Quantum energy of scalar vibrations on the king's-move lattice with two types of bond at T = 1/4

The infinite king's-move lattice has a site at each integer (r₁,r₂). Sites that differ by (1,0), (0,1) or (1,−1) share a bond of type 1, and those that differ by (1,1) share a bond of type 2. Each site has one displacement u, with mass 1. Bonds have energy ½κ(u − u′)², with κ = 3 on type 1 and 1 on type 2. With ħ and Boltzmann's constant 1, bound W, the excess of the quantum over the classical mean energy per mode.

Bounds are rounded outwards (lower ones down, upper ones up), and the gaps between them come from the printed numbers.

W is the mean of g = T(y coth y − 1), y = 2√x, over the eigenvalues x = ω² of D, the matrix of force constants. As a sum of 2Tx/(x + ν²) over Matsubara frequencies ν, g(x) has derivatives of alternating sign. The largest absolute row sum of D is 40, so x ≤ 40.

Summing the squares in a row of Dᵏ gives the diagonal of D²ᵏ.
D²: 20² + 6×3² + 2×1² = 456; D⁴: 456² + 2×102² + 4×96² + 2×22² + 4×18² + 4×15² + 2×9² + 4×6² + 2×1² = 269080; D⁶: 10928² + 2×2997² + 4×2637² + 4×864² + 4×684² + 2×447² + 2×378² + 4×216² + 4×108² + 8×81² + 4×36² + 2×27² + 4×9² + 2×6² + 2×1² = 171035880.

For k = 0, 1, …, the moments mₖ = ⟨xᵏ⟩ begin 1, 20, 456, 10928, 269080, 6742080, 171035880, 4379859840. The means of (40 − x)xᵏ begin 20, 344, 7312, 168040, 4021120, 98647320.

A Gauss, Radau or Lobatto rule replaces the spectrum by a few weighted nodes with the same moments up to order K, fixing none, one or both ends of x's range as nodes. The others are the roots of a polynomial that is orthogonal under the weight which vanishes at those ends. The rule integrates a Hermite interpolant of g, whose remainder has one sign, so rules with a node at 0 give lower bounds and the others upper bounds.
K = 1: Lobatto gives (1/2) g(0) + (1/2) g(40), so W ≥ 1.456.
   Gauss gives g(20), so W ≤ 1.987.
K = 2: Radau gives (7/57) g(0) + (50/57) g(114/5), so W ≥ 1.874.
   Radau gives (50/57) g(86/5) + (7/57) g(40) ≈ 1.600 + 0.358, so W ≤ 1.958.
K = 3: Lobatto gives (218/2285) g(0) + 0.8634 g(914/43) + (83/2015) g(40) ≈ 0 + 1.774 + 0.120, so W ≥ 1.894.
   Gauss, from the roots of 7x² − 226x + 1328, gives 0.27092 g((113 − √3473)/7) + 0.7291 g((113 + √3473)/7) ≈ 0.3088 + 1.6244, so W ≤ 1.934.
K = 4: Radau, from the roots of 332x² − 12451x + 102478, gives 0.04733 g(0) + 0.3134 g(12.20) + 0.6393 g(25.31) ≈ 0 + 0.469 + 1.448, so W ≥ 1.917.
   Radau, from the roots of 872x² − 26421x + 135638, gives 0.2277 g(6.549) + 0.7621 g(23.75) + 0.01023 g(40) ≈ 0.2344 + 1.6665 + 0.0298, so W ≤ 1.931.
K = 5: Lobatto, from the roots of 67819x² − 2414950x + 18202935, gives 0.040115 g(0) + 0.27482 g(10.834) + 0.68177 g(24.775) + 0.0032936 g(40) ≈ 0 + 0.38358 + 1.52630 + 0.00959, so W ≥ 1.9194.
   Gauss, from the roots of 2425x³ − 111858x² + 1423719x − 3967532, gives 0.12558 g(3.8587) + 0.328450 g(16.3746) + 0.54597 g(25.894) ≈ 0.09204 + 0.58243 + 1.25262, so W ≤ 1.9271.
K = 6: Radau, from the roots of 991883x³ − 51631790x² + 802822555x − 3437538080, gives 0.02498 g(0) + 0.1597 g(7.033) + 0.33774 g(18.772) + 0.4776 g(26.25) ≈ 0 + 0.1718 + 0.6472 + 1.1041, so W ≥ 1.9231.
   Radau, from the roots of 7302107x³ − 321382630x² + 3819197595x − 9545012120, gives 0.11005 g(3.3936) + 0.29763 g(15.086) + 0.59143 g(25.533) + 0.00089144 g(40) ≈ 0.0740 + 0.5036 + 1.3464 + 0.0026, so W ≤ 1.9266.

Gaps are relative to the last row's midpoint, W ≈ 1.93, and some odd K are skipped.
K | W ≥ | W ≤ | gap/W
6 | 1.9231 | 1.9266 | 0.18%
7 | 1.9236 | 1.9257 | 0.11%
8 | 1.92451 | 1.92549 | 0.051%
10 | 1.92487 | 1.92517 | 0.016%
12 | 1.924976 | 1.925066 | 0.0047%
14 | 1.925006 | 1.925035 | 0.0015%
16 | 1.9250160 | 1.9250246 | 0.00045%
18 | 1.9250188 | 1.9250215 | 0.00014%
19 | 1.9250191 | 1.9250207 | 8.3×10⁻⁵%
These rules and 20 exact moments took 0.1 s. The Wigner–Kirkwood series begins 20/3 − 608/15 + 349696/945 − 492032/135 ≈ −3308, with growing terms. Over a range of T, K = 8 gives:
T | W ≥ | W ≤
1 | 1.258114 | 1.258115
1/2 | 1.681994 | 1.682042
1/4 | 1.92451 | 1.92549
1/8 | 2.0475 | 2.0502
1/16 | 2.1090 | 2.1127

The derivatives of √x and ln x alternate too, so the K = 19 rules put the zero-point energy per mode at 2.17374 ≤ ⟨ω⟩/2 ≤ 2.17420. For the classical free energy T⟨ln(ω/T)⟩ they give only the upper bound 0.7023, since the lower rule has a node at ω = 0.